Delsarte–Yudin bounds for 61 particles on the sphere S³ with the Coulomb repulsion 1/r

N = 61 classical particles lie on the unit sphere in ℝ⁴, and r is the chord between two. The energy E sums 1/r over all 1830 pairs, and E₀ is its minimum.

Bounds are rounded outwards (lower ones down, upper ones up). Gaps come from the printed bounds, and shares of the gap are rounded so that they add up.

With t = x·y = 1 − r²/2, a pair has f(t) = 1/(2 − 2t)^(1/2). The zonal polynomials of S³ are P₁ = t, P₂ = (4t² − 1)/3, P₃ = 2t³ − t, P₄ = (16t⁴ − 12t² + 1)/5, P₅ = (16t⁵ − 16t³ + 3t)/3, P₆ = (64t⁶ − 80t⁴ + 24t² − 1)/7, P₇ = 16t⁷ − 24t⁵ + 10t³ − t, … By the addition theorem, each structure factor S_k = 1 + (2/61) Σ_pairs P_k(t) is a sum of squares. For h = Σ c_k P_k,
E = 1860.5 c₀ − 30.5 h(1) + Σ_pairs (f − h) + 30.5 Σ_(k≥1) c_k S_k,
so E₀ ≥ 1860.5 c₀ − 30.5 h(1) if h ≤ f and c₁, c₂, … ≥ 0.

Where should h touch f? The uniform moments are ⟨t^j⟩ = 0, 1/4, 0, 1/8, 0, 5/64, 0, 7/128, 0, … If S₁ to S_m vanished, a particle's 60 partners would have Σ t^j = 61⟨t^j⟩ − 1 = −1, 57/4, −1, 53/8, −1, 241/64, −1, 299/128, −1, … up to j = m. Rule m, the Gauss or Radau quadrature for these sums, puts w partners at each root t of a polynomial. As f's derivatives are nonnegative, its Hermite interpolant there is an h ≤ f. Each has c_k ≥ 0, and proves E₀ ≥ 30.5 Σ w f. The last column is the rule's own 1 + Σ w P_(m+1)(t), which no real configuration can make negative. All entries are calculated from the unrounded t and w.
m | polynomial | t (w) | f(t) | lower bound | S_(m+1)
1 | 60t + 1 | −0.017 (60) | 0.7013 | 1283 | −19
2 | (t + 1)(236t − 53) | −1 (11.82), 0.225 (48.18) | 0.5000, 0.8030 | 1360.2 | −21
3 | 224t² + 12t − 53 | −0.514 (29.38), 0.460 (30.62) | 0.5747, 0.9626 | 1413.9 | −10
4 | (t + 1)(318t² − 82t − 53) | −1 (4.13), −0.299 (32.69), 0.557 (23.18) | 0.5000, 0.6204, 1.062 | 1432.6 | −10
5 | 94t³ + 12t² − 43t − 2 | −0.721 (14.23), −0.046 (29.18), 0.640 (16.59) | 0.5390, 0.6913, 1.178 | 1445.16 | −5.7
6 | (t + 1)(656t³ − 126t² − 246t + 21) | −1 (1.84), −0.568 (18.59), 0.083 (25.93), 0.676 (13.64) | 0.5000, 0.5647, 0.7386, 1.243 | 1449.59 | −4.9
7 | 496t⁴ + 160t³ − 312t² − 60t + 21 | −0.831 (7.1), −0.382 (19.44), 0.191 (21.78), 0.700 (11.68) | 0.5226, 0.6014, 0.7859, 1.291 | 1451.685 | −1.3
8 | (t + 1)(560t⁴ + 96t³ − 336t² − 36t + 21) | −1 (0.66), −0.763 (8.65), −0.326 (18.78), 0.214 (20.57), 0.704 (11.34) | 0.5000, 0.5326, 0.6140, 0.7977, 1.299 | 1451.940 | 3.1
At m = 9, 32t⁵ + 80t⁴ − 48t² − 6t + 3 has a root outside (−1, 1). Rule 8 has S₁₀ = 6.8, S₁₁ = −2.8, S₁₂ = −1.1, S₁₃ = 1.2, S₁₄ = 1.2.

For an explicit h of degree 7, round the nodes to −0.8, −0.8, −0.4, −0.4, 0.2, 0.2, 0.7, 0.7 (doubled where h is tangent). Calculated unrounded and shown to 6 decimals, f's divided differences are
order 0: 0.527046, 0.527046, 0.597614, 0.597614, 0.790569, 0.790569, 1.290994, 1.290994
order 1: 0.146402, 0.17642, 0.213434, 0.321592, 0.494106, 1.00085, 2.151657
order 2: 0.075046, 0.092534, 0.180264, 0.287523, 1.013488, 2.301615
order 3: 0.043721, 0.08773, 0.178766, 0.659968, 2.576253
order 4: 0.044009, 0.091037, 0.437456, 1.742077
order 5: 0.047028, 0.230946, 1.186019
order 6: 0.122612, 0.636715
order 7: 0.342735
h = 0.527046 + 0.146402(t + 0.8) + 0.075046(t + 0.8)² + 0.043721(t + 0.8)²(t + 0.4) + 0.044009(t + 0.8)²(t + 0.4)² + 0.047028(t + 0.8)²(t + 0.4)²(t − 0.2) + 0.122612(t + 0.8)²(t + 0.4)²(t − 0.2)² + 0.342735(t + 0.8)²(t + 0.4)²(t − 0.2)²(t − 0.7)
= 0.706452 + 0.356433t + 0.281334t² + 0.179156t³ + 0.022367t⁴ + 0.209996t⁵ + 0.568168t⁶ + 0.342735t⁷
= 0.82397 + 0.586609 P₁ + 0.463278 P₂ + 0.344523 P₃ + 0.22893 P₄ + 0.135768 P₅ + 0.062143 P₆ + 0.021421 P₇.
Here f − h = (t + 0.8)²(t + 0.4)²(t − 0.2)²(t − 0.7)² f⁽⁸⁾(ξ)/40320 ≥ 0, h(1) = 2.666642 and E₀ ≥ 1451.66.

Rule 8 violates S₁₁ ≥ 0. Linear programs go further, with h ≤ f proved in interval arithmetic.
degree | k > 8 held at S_k ≈ 0 | nearest shells t (w) with w ≥ 0.01, uncertified | lower bound | next S_k ≤ −0.002 (k ≤ 26) | seconds
11 | 11 | −0.303 (17.81), 0.219 (20.2), 0.704 (11.29) | 1451.970 | S₁₂ = −3.5 | 0.07
12 | 11, 12 | −0.191 (11.79), 0.235 (18.85), 0.705 (11.16) | 1452.026 | S₁₃ = −2.4 | 0.07
13 | 11, 12, 13 | −0.027 (9.22), 0.261 (15.93), 0.707 (11.03) | 1452.076 | S₁₄ = −0.72 | 0.08
14 | 11, 12, 13, 14 | 0.016 (9.63), 0.271 (14.64), 0.707 (10.99) | 1452.087 | S₁₈ = −0.091 | 0.08
26 | 11, 12, 13, 14, 18, 22 | 0.018 (9.6), 0.271 (14.59), 0.707 (10.99) | 1452.087 | – | 0.2

The best of 1000 numerical descents has, numerically, 21 kinds of site, with t from −0.968 to 0.764. Its verified energy gives 1452.087 ≤ E₀ ≤ 1452.621. Random positions average 1553.4, so the correlation energy (the amount that the upper bound saves) is 100.8. Relative to the correlation energy, the gap is 168% at degree 1, 92% at 2, 38% at 3, 20% at 4, 7.4% at 5, 3.0% at 6, 0.93% at 7, 0.68% at 8, 0.65% at 11, 0.59% at 12, 0.54% at 13, 0.53% at 14 and 0.53% at 26.

Of the remaining gap of 0.534, Σ (f − h) supplies 37.8% (all shares are uncertified, and from unrounded values). Here the trial's pairs are assigned to the relaxed optimum's nearest shell in t:
r | partners, relaxed | partners, trial | share of gap
0.766 | 11.0 | 11.11 | 32.0%
1.207 | 14.6 | 14.89 | 5.2%
1.402 | 9.60 | 8.89 | 0.1%
1.635 | 4.00 | 6.72 | under 0.1%
1.664 | 11.5 | 8.98 | under 0.1%
1.825 | 4.91 | 4.36 | 0.1%
1.932 | 4.41 | 4.82 | 0.2%
2.000 | 0.053 | 0.23 | 0.2%
The S_k supply 62.2%, with 15.5% from those that the next table leaves out. Forbidding P_k at degree 26 adds the last column to the relative gap. A 0 means zero within the solvers' tolerance.
k | c_k | relaxed S_k | trial S_k | share of gap | loss
1 | 0.592 | 0 | 3.1×10⁻⁹ | under 0.1% | 423%
2 | 0.473 | 0 | 4.7×10⁻⁵ | 0.1% | 144%
5 | 0.151 | 0 | 0.0094 | 8.2% | 16%
6 | 0.0790 | 0 | 0.021 | 9.6% | 6.4%
7 | 0.0323 | 0 | 0.038 | 7.0% | 2.0%
8 | 0.00809 | 0 | 0.43 | 19.8% | 0.025%
9 | 0 | 4.5 | 4.2 | 0% | 0
10 | 0 | 2.9 | 2.2 | 0% | 0
11 | 0.00194 | 0 | 0.18 | 2.0% | 0.078%

No slack term can exceed the gap, so a ground state has every r ≥ 0.35 (by interval bounds on the last f − h; the trial's least is 0.687) and S₁ ≤ 0.534/(30.5c₁) ≤ 0.030, or |Σx| ≤ 1.4.